C–H stretches of methyl hydroperoxide with 2 quanta

In methyl hydroperoxide (SMILES COO), with the dihedral C–O–O–H near 125°, take 3 C–H bonds that share their C atom, namely those of the CH₃ group, and no other motion. With Δrᵢ a bond's extension and Morse parameters a = (1.92, 1.96, 1.96) Å⁻¹, let xᵢ = aᵢΔrᵢ ∈ ℝ, pᵢ = −i∂/∂xᵢ and yᵢ = 1 − exp(−xᵢ). Masses, angles and B3LYP/def2-SVP force constants, rounded, give in cm⁻¹

H = 66.8p₁² + 69.7(p₂² + p₃²) − 3.47p₁p₂ − 3.53p₁p₃ − 3.55p₂p₃ + 36400y₁² + 33700y₂² + 33400y₃² + 320y₁y₂ + 280y₁y₃ + 610y₂y₃.

With eigenvalues E₀ ≤ E₁ ≤ … counted by multiplicity, enclose the cluster E₄ to E₉, in which the bonds share 2 quanta. All claims are about this model, not about experiment.

Bounds, including derived ones and the highest Ritz value, are rounded outwards (lower ones down, upper ones up), and the fraction paid for each cross term is rounded up. Percentages come from the printed numbers.

Uncoupled, the Morse levels are 3118.666(v + ½) − 66.8(v + ½)² for bond 1, 3065.218(v + ½) − 69.7(v + ½)² for bond 2 and 3051.544(v + ½) − 69.7(v + ½)² for bond 3. In products of those states the cluster's diagonal energies are 10404.5 for |200⟩; 10479.8 for |110⟩; 10466.0 for |101⟩; 10280.9 for |020⟩; 10407.9 for |011⟩; 10253.5 for |002⟩. Moving one quantum gives elements such as ⟨200|H|110⟩ = −41.1, ⟨200|H|101⟩ = −43.0, ⟨110|H|101⟩ = −23.3, ⟨110|H|020⟩ = −41.0 and ⟨110|H|011⟩ = −31.5; for harmonic bonds 1 and 2 with a single quantum it would be −1.735·22.66 + 160/22.66 = −32.3, where 22.66 is the geometric mean of √(36400/66.8) and √(33700/69.7). The eigenvalues of this block are the usual local-mode estimate, and are not bounds.

To count levels, pay for each cross term out of its two squares (2|ab| ≤ a² + b²). That leaves 0.948 of the pᵢ² terms and (0.99, 0.985, 0.985) of the yᵢ² terms, so H is at least a sum of Morse oscillators with levels 3021.278(v + ½) − 63.3264(v + ½)² for bond 1, 2961.990(v + ½) − 66.0756(v + ½)² for bond 2 and 2948.777(v + ½) − 66.0756(v + ½)² for bond 3. It gives E₄ ≥ 9918.2, which is 310 too low. But it has just 10 states with at most 2 quanta, and the lowest of the others, |003⟩, proves E₁₀ ≥ 12470.5.

That is 1960 above the highest Ritz value in those 10 products, 10510.28, so Temple's inequality, with that Ritz vector's variance, gives E₉ ≥ 10504.16. For the other levels it would divide by spacings inside the cluster. Lehmann's method needs only the outer gap: if (H − λ)(H − 12470.5) is negative on a j-dimensional space, then E_(10−j) > λ. The table gives the distance between Lehmann's and Ritz's bounds before rounding, for three levels and for the widest in the cluster, which is also given relative to the cluster's spread of 280.

quanta in the basis | functions | E₀ | E₄ | E₉ | widest | widest/spread | time
≤ 2 | 10 | 0.078 | 9.1 | 6.1 | 9.3 | 3.3% | 50 ms
≤ 4 | 35 | 0.00071 | 1.4 | 0.76 | 1.4 | 0.50% | 70 ms
≤ 6 | 84 | 1.4×10⁻⁵ | 0.019 | 0.014 | 0.019 | 0.0068% | 100 ms
≤ 8 | 165 | 6.9×10⁻⁷ | 0.00062 | 0.00039 | 0.00063 | 0.00023% | 500 ms

The best enclosures are 4565.64026 ≤ E₀ ≤ 4565.64027 and the following. The last column is the Ritz state's weight on products with all quanta in one bond, uncertified.

level | enclosure | block's eigenvalue | which is | weight
E₄ | [10228.6749, 10228.6756] | 10232.04 | too high | 0.86
E₅ | [10263.4449, 10263.4456] | 10266.42 | too high | 0.93
E₆ | [10363.5895, 10363.5901] | 10366.72 | too high | 0.71
E₇ | [10415.3582, 10415.3588] | 10417.66 | too high | 0.23
E₈ | [10497.6112, 10497.6117] | 10499.57 | too high | 0.13
E₉ | [10508.1982, 10508.1986] | 10510.14 | too high | 0.14

The same calculation encloses the lower clusters. The lowest 3 levels of a cluster span [126.45, 126.46] with 1 quantum and [134.91, 134.92] with 2. So for these C–H bonds the span provably grows from 1 to 2 quanta.

Gaps and ratios use the printed bounds unless stated. Intermediate decimals and uncertified values are each rounded from full precision.